Bounds on the charge gap of p-phenylenediamine in the Pariser–Parr–Pople model

The molecule is C₆H₈N₂, with the SMILES Nc1ccc(N)cc1. Its eight heavy atoms, numbered in that order, have one π orbital each, and the eight bonds are 1–2–3–4–5–6, 7–8, 2–8 and 5–7. The Hamiltonian is H = −t Σ hᵢⱼ + Σ εᵢnᵢ + U Σ nᵢ↑nᵢ↓ + Σ Vᵢⱼ(nᵢ − zᵢ)(nⱼ − zⱼ), where hᵢⱼ = Σσ (c†ᵢσ cⱼσ + h.c.) hops along a bond. Here t = 2.4 eV and U = 8 eV. The site energy εᵢ is −8 eV on nitrogens 1 and 6, and 0 elsewhere. The core charge zᵢ is 2 on atoms 1 and 6, and 1 elsewhere. The geometry is idealized as flat, with bonds of 1.4 Å, regular rings and radial bonds from the rings. The last sum has each pair of atoms once. At r Å apart, Vᵢⱼ is the screened form U/(2√(1 + 0.6117r²)) rounded to 0.01 eV, which at the shortest distances gives 2.70 eV at 1.40 Å, 1.87 eV at 2.42 Å and 1.66 eV at 2.80 Å.

E(N) is the lowest energy of this finite lattice model with N π electrons and any spin. We bound Δ = E(11) + E(9) − 2E(10), the model's ionization energy less its electron affinity.

Bounds are rounded outwards (lower ones down, upper ones up). Differences and percentages come from the printed numbers.

The Hückel levels are −8.820, −8.747, −4.345, −2.400, −1.808, 2.400, 2.765 and 4.954 eV, so 10 free electrons close a shell below a gap of 4.208 eV. Atom by atom, the frontier orbitals are (0.20, −0.53, −0.30, 0.30, 0.53, −0.20, 0.30, −0.30) at −1.808 eV and (0, 0, 0.50, −0.50, 0, 0, 0.50, −0.50) at 2.400 eV. The interaction alone is least for occupations such as 12111111, 12112111 and 12212111, with 9, 10 and 11 electrons.

energy | N = 9 | N = 10 | N = 11 | second difference
free electrons | −50.432 | −52.240 | −49.840 | 4.208
least interaction energy | 5.03 | 10.83 | 20.22 | 3.59
best determinant found (upper bounds) | −31.058 | −28.811 | −21.140 | 5.424
Lanczos vector (upper bounds) | −32.158 | −29.985 | −21.988 | 5.824

The Lanczos vectors have spins 1/2, 0 and 1/2. To prove Δ > 0, lower bounds on E(9) and E(11) must add up to more than 2×(−29.985) = −59.970 eV. For each N we minimize ⟨H⟩ over moments for which ⟨A†B⟩ is a positive semidefinite matrix and ⟨A†(Σnᵢ − N)⟩ = 0, averaging over the four permutations of the atoms that preserve H, and verify the dual solution in interval arithmetic. For N = 9 and 11 every multiplet has a member with total Sᶻ = ½, so that is fixed too. Rung 0 draws A and B from 1, cᵢσ, nᵢ, nᵢ↑nᵢ↓, cᵢ↑cᵢ↓ and the spins Sᵢ, and each later rung adds a family, all together with adjoints, spin-rotated images and i ↔ j.

rung | added | most moments | seconds | E(9) ≥ | E(10) ≥ | E(11) ≥ | Δ ≥ | Δ ≤
0 | – | 137 | 0.5 | −38.984 | −36.524 | −26.406 | −5.420 | 18.902
1 | nᵢ↓cᵢ↑ on the 8 atoms | 193 | 0.3 | −33.753 | −31.351 | −23.713 | 2.504 | 8.556
2 | c†c and cc on all 28 pairs (the D, Q and G conditions) | 1001 | 18 | −32.356 | −30.154 | −22.156 | 5.458 | 6.162
3 | Sᶻᵢcⱼ↑ + S⁻ᵢcⱼ↓ on the 8 bonds | 1115 | 21 | −32.339 | −30.147 | −22.150 | 5.481 | 6.148
4 | nᵢcⱼ↑ on the 8 bonds | 1320 | 22 | −32.321 | −30.140 | −22.135 | 5.514 | 6.134
5 | c†ⱼ↓cᵢ↑cᵢ↓ on the 8 bonds | 1596 | 27 | −32.289 | −30.104 | −22.106 | 5.575 | 6.062
6 | Sᶻᵢcₖ↑ + S⁻ᵢcₖ↓ on the 10 pairs i, k two bonds apart | 2053 | 42 | −32.269 | −30.071 | −22.081 | 5.620 | 5.996

Rung 1 is the first to prove Δ > 0. By the last, 10 electrons are favoured over both 9 and 11 for every chemical potential between −29.985 + 32.269 = 2.284 and −22.081 + 29.985 = 7.904 eV. From rung 2 on, the interaction provably widens the free gap of 4.208 eV. Rung 2 shows that the determinants' 5.424 eV is too low. The last brackets on the three energies are 0.111, 0.086 and 0.093 eV wide, which makes that on Δ 0.376 eV wide, or 6.5% of the trial states' |Δ|.

Rung 6 gives these bounds when it is told less about the sector.

rung 6 with | E(9) ≥ | E(10) ≥ | E(11) ≥ | Δ ≥ | Δ ≤
no condition on Sᶻ | −32.336 | −30.071 | −22.146 | 5.488 | 5.996
only ⟨Σnᵢ⟩ = N | −32.338 | −30.071 | −22.148 | 5.484 | 5.996

These are some of the last rung's uncertified moments, with the symmetry-averaged trial states' in brackets.

moment | N = 9 | N = 10 | N = 11
⟨n₁⟩ | 1.669 (1.674) | 1.888 (1.889) | 1.919 (1.916)
⟨n₂⟩ | 0.888 (0.881) | 1.014 (1.012) | 1.078 (1.056)
⟨n₃⟩ | 0.971 (0.972) | 1.049 (1.050) | 1.251 (1.264)
Σ⟨nᵢ↑nᵢ↓⟩ | 2.252 (2.291) | 2.932 (2.961) | 3.554 (3.591)